Rydberg blockade on a 27-site patch of the maple-leaf lattice, at detuning Δ = −1

27 atoms sit on a triangular grid of spacing 1 (dots are empty):
 .   1   2   3   4   5   .
   6   7   8   .   9  10
 .   .  11  12  13  14   .
   .  15  16  17  18   .
19  20  21   .  22  23  24
   .  25  26   .  27   .
A radius of 1.9 blockades 89 pairs. No such pair may be doubly excited. In units of half the Rabi frequency, H = −Σ σˣᵢ − Δk on the allowed configurations, where k counts excited atoms and Δ = −1. Bound the lowest energy E₀.

Bounds, including those on Hψ/ψ, ⟨k⟩ and the cliques' levels, are rounded outwards (lower ones down, upper ones up). Widths come from the printed bounds.

Keeping the blockade only inside the cliques {1,2,6,7}, {3,4,8}, {5,9,10,14}, {11,12,15}, {13,16,17,22}, {18,23,24,27}, {19}, {20,21,25,26} enlarges the space, which can only lower the energy. Each clique is then a superatom whose drive grows as √size, with lowest level −(−1 + √(1 + 4×4))/2 > −1.562, −(−1 + √(1 + 4×3))/2 > −1.303 and −(−1 + √(1 + 4×1))/2 > −0.619, so E₀ ≥ −5×1.562 − 2×1.303 − 0.619 = −11.035.

Off-diagonal elements are ≤ 0, so E₀ ≥ min Hψ/ψ for any ψ > 0 (Barta). The N(k) configurations with k excitations leave at most F(k) atoms free to be excited. Take ψ = 0.42ᵏ. Then Hψ/ψ (last column) is lowest for an excited set that leaves the most free:
k | N | such a set | its free atoms | F | −k/0.42 + k − 0.42F ≥
0 | 1 | {} | {1…27} | 27 | −11.34
1 | 27 | {19} | {1…14,16,17,18,21,22,23,24,26,27} | 23 | −11.05
2 | 262 | {19,24} | {1…14,16,17,21,22,26} | 19 | −10.75
3 | 1163 | {1,3,5} | {11,13,15…27} | 15 | −10.45
4 | 2458 | {19,21,22,24} | {1…10,12,14} | 12 | −10.57
5 | 2347 | {1,3,11,19,26} | {5,10,13,14,18,23,24,27} | 8 | −10.27
6 | 944 | {1,3,5,11,19,26} | {13,18,23,24,27} | 5 | −10.39
7 | 146 | {1,3,5,11,13,19,26} | {23,24,27} | 3 | −10.93
8 | 6 | {1,3,5,11,13,19,23,26} | {} | 0 | −11.05
So this ψ gives E₀ ≥ −11.34. From above, ψ = 0.35ᵏ weights the rows by N×0.1225ᵏ, mostly k = 0 (9.1%), k = 1 (30.1%), k = 2 (35.7%), k = 3 (19.4%) and k = 4 (5.0%). The unrounded weights give ⟨k⟩ ≥ 1.831, so E₀ ≤ −(−1 + 2/0.35)⟨k⟩ ≤ −8.63.

Now let ψ be any function of k. Barta gives E₀ ≥ −10.65 if every ratio r(k) = ψ(k+1)/ψ(k) has F(k)r(k) ≤ 10.65 + k − k/r(k−1). Rounding each down:
  r(0) = 10.65/27 → 0.3944
  r(1) = (10.65 + 1 − 1/0.3944)/23 → 0.3962
  r(2) = (10.65 + 2 − 2/0.3962)/19 → 0.4001
  r(3) = (10.65 + 3 − 3/0.4001)/15 → 0.4101
  r(4) = (10.65 + 4 − 4/0.4101)/12 → 0.408
  r(5) = (10.65 + 5 − 5/0.408)/8 → 0.4243
  r(6) = (10.65 + 6 − 6/0.4243)/5 → 0.5018
  r(7) = (10.65 + 7 − 7/0.5018)/3 → 1.2334
and finally 10.65 + 8 − 8/1.2334 ≈ 12 ≥ 0. This is a tridiagonal eigenproblem with squared off-diagonals (k+1)F(k) = 27, 46, 57, 60, 60, 48, 35, 24. Rayleigh's upper bound replaces F(k) by its mean (k+1)N(k+1)/N(k), giving 27, 2²×262/27 ≈ 38.8, 3²×1163/262 ≈ 40.0, 4²×2458/1163 ≈ 33.8, 5²×2347/2458 ≈ 23.9, 6²×944/2347 ≈ 14.5, 7²×146/944 ≈ 7.58, 8²×6/146 ≈ 2.63.

Barta's and Rayleigh's bounds, each optimized separately, with parameters counted after symmetry and widths relative to the 8.7814 that driving provably gains:
  ψ(k), from the two tridiagonal eigenvalues (8 parameters): [−10.6435, −8.6471], 23%
  a factor per excited atom (27 parameters, 0.3 s): [−10.6519, −8.7590], 22%
  × a function of k (34 parameters, 1 s): [−9.6988, −8.7639], 11%
  × a factor per free atom (59 parameters, 5 s): [−8.9089, −8.7808], 1.5%
  eigenvector (all 7354 configurations): [−8.7815, −8.7814]

Elsewhere ψ(k) gives [−5.60, −5.05] at Δ = −4, [−13.82, −10.74] at Δ = 0, [−23.48, −18.09] at Δ = 2 and [−161.19, −160.13] at Δ = 20. For large Δ the ends approach −8Δ − 24/Δ and −8Δ − 2.63/Δ.